Temple's inequality for a well between two plateaus

(a) A particle on the line has H = −d²/dx² + V with V = 8 tanh⁴x − (1/4) tanh²x + (1/2) tanh x (ħ²/2m = 1). E₀ is its lowest energy. Enclose E₀ from the mean and variance of H in simple states, with a proved bound on the next level.
(b) As in (a), with V = 8 tanh⁴x − (1/4) tanh²x + 2 tanh x.

Bounds are rounded outwards (lower ones down, upper ones up), ρ is rounded down, and energy variances are rounded up. Gaps and percentages come from the rounded numbers as printed.

(a) Put t = tanh x ∈ (−1, 1), so that t′ = 1 − t² and V = 8t⁴ − t²/4 + t/2, which tends to 29/4 on the left and 33/4 on the right.

Let E₁ be the bottom of the rest of the spectrum. The Rosen–Morse potential V₀ = 35t²/4 + 5t/8 has levels eₙ = 35/4 − (5/2 − n)² − (25/256)/(5/2 − n)² while 5/2 − n > √5/4, and a continuum from 65/8. Since
  V − V₀ + 8/3 = 8t⁴ − 9t² − t/8 + 8/3 = 8(t − 3/4)²(t + 3/4)² + (13/96 − t/8) ≥ 0
min–max gives E₁ ≥ 3719/576 − 8/3 = 2183/576.

If E₁ ≥ ρ, then (H − E₀)(H − ρ) ≥ 0, so a state of mean energy η < ρ and variance σ² gives Temple's bounds η − σ²/(ρ − η) ≤ E₀ ≤ η. Take ρ = 15/4.

For ψ = φ = sech²x, (H − 2)ψ = (8t⁴ − 25t²/4 + t/2)φ. Averaging over the normalized φ², (n + 4)⟨tⁿ⁺¹⟩ = n⟨tⁿ⁻¹⟩, so ⟨t⟩ = 0, ⟨t²⟩ = 1/5, ⟨t³⟩ = 0, ⟨t⁴⟩ = 3/35, ⟨t⁵⟩ = 0, ⟨t⁶⟩ = 1/21 and ⟨t⁸⟩ = 1/33. Then
  (ψ, (H − 2)ψ) = ⟨8t⁴ − 25t²/4 + t/2⟩ = 24/35 − 5/4 = −79/140
  ‖(H − 2)ψ‖² = ⟨64t⁸ − 100t⁶ + 8t⁵ + 625t⁴/16 − 25t³/4 + t²/4⟩ = 64/33 − 100/21 + 375/112 + 1/20 = 10639/18480
so η = 2 − 79/140 = 201/140 and σ² = 10639/18480 − (79/140)² < 0.258. Thus E₀ ≥ 201/140 − 0.258/(15/4 − 201/140) = 6257/4725 > 1.324.

So 1.324 ≤ E₀ ≤ 1.436, a gap of 7.4% of the zero-point energy (1.52). Numerically (uncertified) E₀ ≈ 1.4044. On the same scale the lower bound misses it by 5.3%, and the upper by 2.1%. With the numerical E₁ ≈ 4.465 for ρ, this state would give about 1.3505 (uncertified).

(b) Put t = tanh x ∈ (−1, 1), so that t′ = 1 − t² and V = 8t⁴ − t²/4 + 2t, which tends to 23/4 on the left and 39/4 on the right.

The Rosen–Morse potential V₀ = 88t²/9 + 16t/9 has levels eₙ = 88/9 − (8/3 − n)² − (64/81)/(8/3 − n)² while 8/3 − n > 2√2/3, and a continuum from 8. Since
  V − V₀ + 27/8 = 8t⁴ − 361t²/36 + 2t/9 + 27/8 = 8(t² − 5/8)² + (t + 1)(1/4 − t/36) ≥ 0
min–max gives E₁ ≥ 1511/225 − 27/8 = 6013/1800.

Take ρ = 10/3.

For ψ = φ = e^(−x/2) sech²x, (H − 7/4)ψ = (8t⁴ − 25t²/4)φ. Averaging over the normalized φ², (n + 4)⟨tⁿ⁺¹⟩ = n⟨tⁿ⁻¹⟩ − ⟨tⁿ⟩, so ⟨t²⟩ = 1/4, ⟨t⁴⟩ = 1/8, ⟨t⁶⟩ = 5/64 and ⟨t⁸⟩ = 7/128. Then
  (ψ, (H − 7/4)ψ) = ⟨8t⁴ − 25t²/4⟩ = 1 − 25/16 = −9/16
  ‖(H − 7/4)ψ‖² = ⟨64t⁸ − 100t⁶ + 625t⁴/16⟩ = 7/2 − 125/16 + 625/128 = 73/128
so η = 7/4 − 9/16 = 19/16 and σ² = 73/128 − (9/16)² = 65/256. Thus E₀ ≥ 19/16 − (65/256)/(10/3 − 19/16) = 881/824 > 1.069.

So 1.069 ≤ E₀ ≤ 1.188, a gap of 6.6% of the zero-point energy (1.80). Numerically (uncertified) E₀ ≈ 1.1623. On the same scale the lower bound misses it by 5.2%, and the upper by 1.4%. With the numerical E₁ ≈ 4.259 for ρ, this state would give about 1.1048 (uncertified).